Moment hierarchy for the transverse-field Ising ferromagnet on the bilayer Union Jack lattice, J = (−1, −1, −1, −1), h = 4

Spins 1/2 with Pauli matrices X, Y, Z sit on the infinite bilayer Union Jack lattice. Its 2D cell has four sites (A1, A2, B1, B2), and A1(1,0) is A1 shifted by (1,0) cells. Each cell's 14 bonds form four symmetry classes:
class 1, J₁ = −1: A1–A1(1,0), A1–A1(0,1), A2–A2(1,0), A2–A2(0,1) (in a layer, making separate nets)
class 2, J₂ = −1: A1–B1, A1–B1(−1,0), A1–B1(0,−1), A1–B1(−1,−1), A2–B2, A2–B2(−1,0), A2–B2(0,−1), A2–B2(−1,−1) (in a layer, making separate nets)
class 3, J₃ = −1: A1–A2 (rungs, making dimers)
class 4, J₄ = −1: B1–B2 (rungs, making dimers)
H = Σ J ZᵢZⱼ − h Σ Xᵢ counts each bond once, with h = 4. Bound the ground-state energy per site, e.

Bounds and proved ranges are rounded outwards (lower ends down, upper ends up). Gaps and percentages come from the printed numbers.

Let z₁, z₂, z₃, z₄ be the means of ⟨ZZ⟩ over each class and x(A), x(B) those of ⟨X⟩ over each letter's sites. Then e = −z₁ − 2z₂ − 0.25 z₃ − 0.25 z₄ − 2x(A) − 2x(B). Squares give a first bound. Products are symmetrized, so that anticommuting strings cancel, and a string outside H is bounded by ±1.
Call A1 site 0 and A1(1,0), A1(−1,0), A1(0,1), A1(0,−1), B1, B1(−1,0), B1(0,−1), B1(−1,−1), A2 sites 1 to 9, with T₁ = Z₀Z₁+Z₀Z₂+Z₀Z₃+Z₀Z₄, T₂ = Z₀Z₅+Z₀Z₆+Z₀Z₇+Z₀Z₈, T₃ = Z₀Z₉ and T₄ = X₀. For V = −1.39 + 0.16 T₁ + 0.05 T₂ + 0.13 T₃ + T₄,
  0 ≤ V² = 1.9321 − 0.4448 T₁ − 0.139 T₂ − 0.3614 T₃ − 2.78 T₄ + 0.0256 T₁² + 0.016 T₁T₂ + 0.0416 T₁T₃ + 0.32 T₁T₄ + 0.0025 T₂² + 0.013 T₂T₃ + 0.1 T₂T₄ + 0.0169 T₃² + 0.26 T₃T₄ + T₄².
On average T₁ = 4z₁, T₂ = 4z₂, T₃ = z₃, T₄ = x(A), T₁² ≤ 16, T₁T₂ ≤ 8 + 8z₂, T₁T₃ ≤ 4, T₁T₄ = 0, T₂² ≤ 16, T₂T₃ ≤ 4, T₂T₄ = 0, T₃² = 1, T₃T₄ = 0 and T₄² = 1, so −1.7792 z₁ − 0.428 z₂ − 0.3614 z₃ − 2.78 x(A) ≥ −3.745.
Call B1 site 0 and A1, A1(1,0), A1(0,1), A1(1,1), B2 sites 1 to 5, with T₁ = Z₀Z₁+Z₀Z₂+Z₀Z₃+Z₀Z₄, T₂ = Z₀Z₅ and T₃ = X₀. For V = −1.35 + 0.21 T₁ + 0.13 T₂ + T₃,
  0 ≤ V² = 1.8225 − 0.567 T₁ − 0.351 T₂ − 2.7 T₃ + 0.0441 T₁² + 0.0546 T₁T₂ + 0.42 T₁T₃ + 0.0169 T₂² + 0.26 T₂T₃ + T₃².
On average T₁ = 4z₂, T₂ = z₄, T₃ = x(B), T₁² ≤ 8 + 8z₁, T₁T₂ ≤ 4, T₁T₃ = 0, T₂² = 1, T₂T₃ = 0 and T₃² = 1, so 0.3528 z₁ − 2.268 z₂ − 0.351 z₄ − 2.7 x(B) ≥ −3.4106.
Multiplying by 0.7089 and 20/27 and adding gives e ≥ −5.18121 + R, with the remainder R = −0.00006 z₁ − 0.0166 z₂ + 0.0062 z₃ + 0.01 z₄ − 0.02926 x(A) (rounded away from zero). Since z₁ ≤ 1, z₂ ≤ 1, z₃ ≥ −1, z₄ ≥ −1 and x(A) ≤ 1, R ≥ −0.06212. So e ≥ −5.2434.

Any state bounds e from above. These repeat a unit along the given cell vectors, perhaps with commuting or disjoint gates on top, so that interval arithmetic can evaluate them on the infinite lattice.
optimized unit | repeated by | e ≤
four unentangled spins | (1,0) (0,1) | −4.7029
four spins with 14 commuting gates exp(−iθSᶻSᶻ), one a bond, in local axes | (1,0) (0,1) | −4.7174
one 16-site cluster | (2,0) (1,−2) | −4.7130
one 16-site cluster joined by four 4-site gates | (2,−2) (1,1) | −4.7174

The matrix ⟨P†Q⟩ over any list of operators is positive semidefinite in every state. A ground state averaged over symmetries keeps its energy, so entries can be equated under translations and 16 point operations, and many vanish or coincide by spin symmetries and time reversal. Optimizing over the remaining entries, or moments, is a semidefinite program, whose dual certificate is verified in interval arithmetic. Lists are centred on A1 and B1, with 1 included, and reach is the sum of an operator's sites' distances from the centre, in bonds. For example, with A1, A1(1,0), B1, A2 as sites 0 to 3, the matrix's real part includes
P \ Q | Z₀ | Z₁ | Z₂ | Z₃ | iY₀
Z₀ | 1 | z₁ | z₂ | z₃ | x(A)
Z₁ | z₁ | 1 | z₂ | ⟨Z₁Z₃⟩ | 0
Z₂ | z₂ | z₂ | 1 | ⟨Z₂Z₃⟩ | 0
Z₃ | z₃ | ⟨Z₁Z₃⟩ | ⟨Z₂Z₃⟩ | 1 | 0
iY₀ | x(A) | 0 | 0 | 0 | 1

rung | operators added (how many at each centre) | moments | e ≥ | relative gap to −4.7174 | seconds
1 | X, Y, Z to reach 1 (30+18); H's own bond strings to reach 1 (9+5) | 50 | −4.8200 | 2.2% | <0.1
2 | X, Y, Z to reach 2 (102+78); H's own bond strings to reach 4 (81+61) | 377 | −4.7676 | 1.1% | 0.4
3 | other Pauli strings on bonds to reach 2 (136+72) | 1069 | −4.7336 | 0.34% | 2
4 | X, Y, Z to reach 4 (390+366); other Pauli strings on bonds to reach 3 (456+296) | 4030 | −4.7228 | 0.11% | 41

Starting from rung 3's −4.7336, each group of operators is either dropped or extended by one shell, and the extensions' gains were used to choose rung 4:
operators | e ≥ if dropped | next reach (how many) | moments | e ≥ if extended
X, Y, Z | −4.7587 | 3 (222+198) | 1540 | −4.7287
H's own bond strings | −4.7341 | 5 (161+133) | 1495 | −4.7334
other Pauli strings on bonds | −4.7676 | 3 (456+296) | 2834 | −4.7250
Dropping other Pauli strings on bonds costs most, 0.034 or 210% of that rung's gap. Of the extensions that were run, that of other Pauli strings on bonds gains most, 0.0086 or 53% of that rung's gap.

Rung 4 raises the −5.2434 worked out above to −4.7228, with a separate certificate that isn't printed. So −4.7228 ≤ e ≤ −4.7174, which is 0.0145 to 0.0199 below the unentangled state's −4.7029. Quantum Monte Carlo on 1024 sites at temperature 1/10 gives an uncertified −4.7177 ± 0.0016. Minimizing and maximizing a mean under rung 3 and e ≤ −4.7174 bounds it too.
symmetry-averaged mean | rung 4, uncertified | best trial state | proved range
z₁ | 0.747 | 0.753 | 0.642 to 0.823
z₂ | 0.623 | 0.627 | 0.529 to 0.699
z₃ | 0.745 | 0.752 | not run
z₄ | 0.529 | 0.531 | not run
x(A) | 0.505 | 0.497 | not run
x(B) | 0.701 | 0.698 | 0.620 to 0.783
ZZ on A1–B2 (2 steps) | 0.612 | not run | 0.509 to 0.694
ZZ on A1–A2(1,0) (2 steps) | 0.740 | not run | 0.626 to 0.822
ZZ on A1–A2(1,1) (3 steps) | 0.739 | not run | 0.619 to 0.825
ZZ on A1–B2(1,0) (3 steps) | 0.609 | not run | not run
ZZ on A1–B2(1,1) (4 steps) | 0.609 | not run | not run

At other values of h, rung 3 and a state with commuting gates, its repeating unit and angles chosen afresh for each row, give these bounds, beside some of the rung's uncertified means:
h | e ≥ | e ≤ | relative gap | x(A) | x(B) | ZZ on A1–B2
1 | −3.5778 | −3.5776 | 0.0056% | 0.11 | 0.20 | 0.97
2 | −3.8106 | −3.8092 | 0.037% | 0.23 | 0.39 | 0.90
3 | −4.1971 | −4.1908 | 0.15% | 0.37 | 0.56 | 0.77
5 | −5.4157 | −5.3847 | 0.58% | 0.68 | 0.83 | 0.41
6 | −6.2363 | −6.1923 | 0.71% | 0.84 | 0.92 | 0.20
8 | −8.1328 | −8.1199 | 0.16% | 0.97 | 0.98 | 0.03